Heat-bath dynamics of sequences of 4 letters with forbidden neighbours

Each site of an infinite chain holds one of a, b, c, d. There may be no string bd, ca, cc, da or dd. All allowed configurations have equal weight. At rate 1 each site is redrawn given all the others. Bound the generator's gap Δ in equilibrium.

All bounds are rounded outwards (lower ones down, upper ones up). The percentage width comes from the printed bounds, as does the percentage after “at least”, which is rounded down.

Minus the generator is H = Σhᵢ, with projectors hᵢ = 1 − (conditional average over site i). In each context, with a dot for that site, the odds of a:b:c:d are
1:1:0:0 in a·a b·a b·c
1:1:1:1 in a·b
1:1:0:1 in a·c
1:0:1:0 in a·d b·d
1:1:1:0 in b·b
0:1:0:1 in c·b c·c
0:1:1:0 in d·b
Elsewhere its value is forced.
The moves connect all fillings of 3 or more sites, so only constants are invariant.

H² is H plus anticommutators, and only nearby ones can be negative. They obey {hᵢ,hⱼ} ≥ −c(hᵢ + hⱼ), with c the largest canonical correlation below 1 between the two sites, given the rest. The leading cases, one for each nonzero value:
context | joint weights | c²
a··a | [[1,1,0,0], [1,1,0,0], [0,1,0,0], [0,1,0,0]] | 1/4
a··b | [[1,1,1,1], [1,1,1,0], [0,1,0,1], [0,1,1,0]] | 2304x³ − 976x² + 92x − 1 = 0, x = 0.292
a··d | [[1,0,1,0], [1,0,1,0], [0,0,0,0], [0,0,1,0]] | 1/6
b··b | [[1,1,1,1], [1,1,1,0], [0,1,0,1], [0,0,0,0]] | 144x² − 46x + 1 = 0, x = (23 + √385)/144
d··b | [[0,0,0,0], [1,1,1,0], [0,1,0,1], [0,0,0,0]] | 7/12
d··c | [[0,0,0,0], [1,1,0,0], [0,1,0,1], [0,0,0,0]] | 1/2
So c ≤ 0.764: H² ≥ (1 − 2c)H has coefficient −0.528 and fails.

The transfer matrix on a, b, c, d is [[1,1,1,1], [1,1,1,0], [0,1,0,1], [0,1,1,0]]. From (x + 1)(x³ − 3x² + x − 1) = 0 its top eigenvalue is 2.769, with left vector (1, 1.769, 1.300, 0.8305) and right (1, 0.8305, 0.4694, 0.4694). Unrounded, these give P(aa) = 0.104, P(ab) = 0.086, P(ac) = 0.049, P(ad) = 0.049, P(ba) = 0.184, P(bb) = 0.153, P(bc) = 0.086, P(cb) = 0.112, P(cd) = 0.064, P(db) = 0.072, P(dc) = 0.041.

Upper bounds. A test function Σₓe^(ikx)uₓ gives Δ ≤ f/S, its Dirichlet form over its variance, per site. Below, [w] is 1 where the string w occurs and 0 elsewhere. For u = [c] − [d] at k = π, f sums probability × rate × |change|² over one direction of each move that contributes: a(c→a)b 0.031214 × 1/4 × 1; a(c→a)d 0.017642 × 1/2 × 1; a(c→b)b 0.031214 × 1/4 × 1; a(d→a)b 0.031214 × 1/4 × 1; a(d→a)c 0.017642 × 1/3 × 1; a(d→b)b 0.031214 × 1/4 × 1; a(d→b)c 0.017642 × 1/3 × 1; a(d→c)b 0.031214 × 1/4 × 4; b(c→a)b 0.055226 × 1/3 × 1; b(c→a)d 0.031214 × 1/2 × 1; b(c→b)b 0.055226 × 1/3 × 1; c(d→b) 0.063508 × 1/2 × 1; d(c→b)b 0.025923 × 1/2 × 1. S is the Fourier sum of the covariances at all distances, and both come from unrounded values. The best few distinct bounds from each length of string, with k the best multiple of π/2 or π/3 for each u:
u | mean | covariance at distance 0, 1, … | k | S | f | Δ ≤
[c] | 0.176 | 0.145, −0.0309, 0.0149 | π | 0.255 | 0.0976 | 0.383
[d] | 0.112 | 0.0997, −0.0126, 0.00203 | π | 0.1353 | 0.06693 | 0.495
[b] − [c] | 0.248 | 0.538, −0.107, 0.00663 | π | 0.796 | 0.360 | 0.453
[c] − [d] | 0.0635 | 0.284, −0.108, 0.0418 | π | 0.6297 | 0.1802 | 0.287
[db] | 0.0718 | 0.0666, −0.00515, −0.00515 | 2π/3 | 0.0802 | 0.0567 | 0.707
[dc] | 0.0406 | 0.0389, −0.00165, 0.00364 | π | 0.05415 | 0.03619 | 0.669
Optimizing u on 2, 3, 4, 5 sites (7, 19, 53, 147 parameters, 0.09 s) gives Δ ≤ 0.256, 0.2423, 0.2415, 0.2414 at k = π.

Lower bounds. Let εₘ be the least nonzero level of m consecutive terms with the worst fixed boundary. Terms more than 1 apart commute, so their products are ≥ 0, and ‖h‖ ≤ 1. Squaring the block and adding its translates, as Knabe did, then gives Δ ≥ (mεₘ − 1)/(m − 1). Gosset and Mozgunov's weights j(m + 1 − j) on the terms give (35/32)(ε₅ − 1/7) at m = 5. A semidefinite program also finds a γ for which H² − γH splits into positive m-term pieces and positive distant products, so Δ ≥ γ.
m | largest matrix | εₘ ≥ | that boundary | Knabe | Gosset–Mozgunov | unknowns in the program | γ | seconds
2 | 11 | 0.2362 | d…b | none | none | 20 | 0.0189 | 0.08
3 | 30 | 0.2144 | d…c | none | none | 220 | 0.220 | 0.1
4 | 83 | 0.2234 | d…b | none | 0.0278 | 1877 | 0.2383 | 2
5 | 230 | 0.2249 | d…b | 0.0311 | 0.0897 | – | not run | 0.09

So 0.2383 ≤ Δ ≤ 0.2414, a width of 1.3% of the upper bound. The level ε₅ ≤ 0.2250, with 30, 44, 17, 7, 2% of its energy on successive terms, lies at least 5.5% below Δ: the ends put it inside the bulk gap.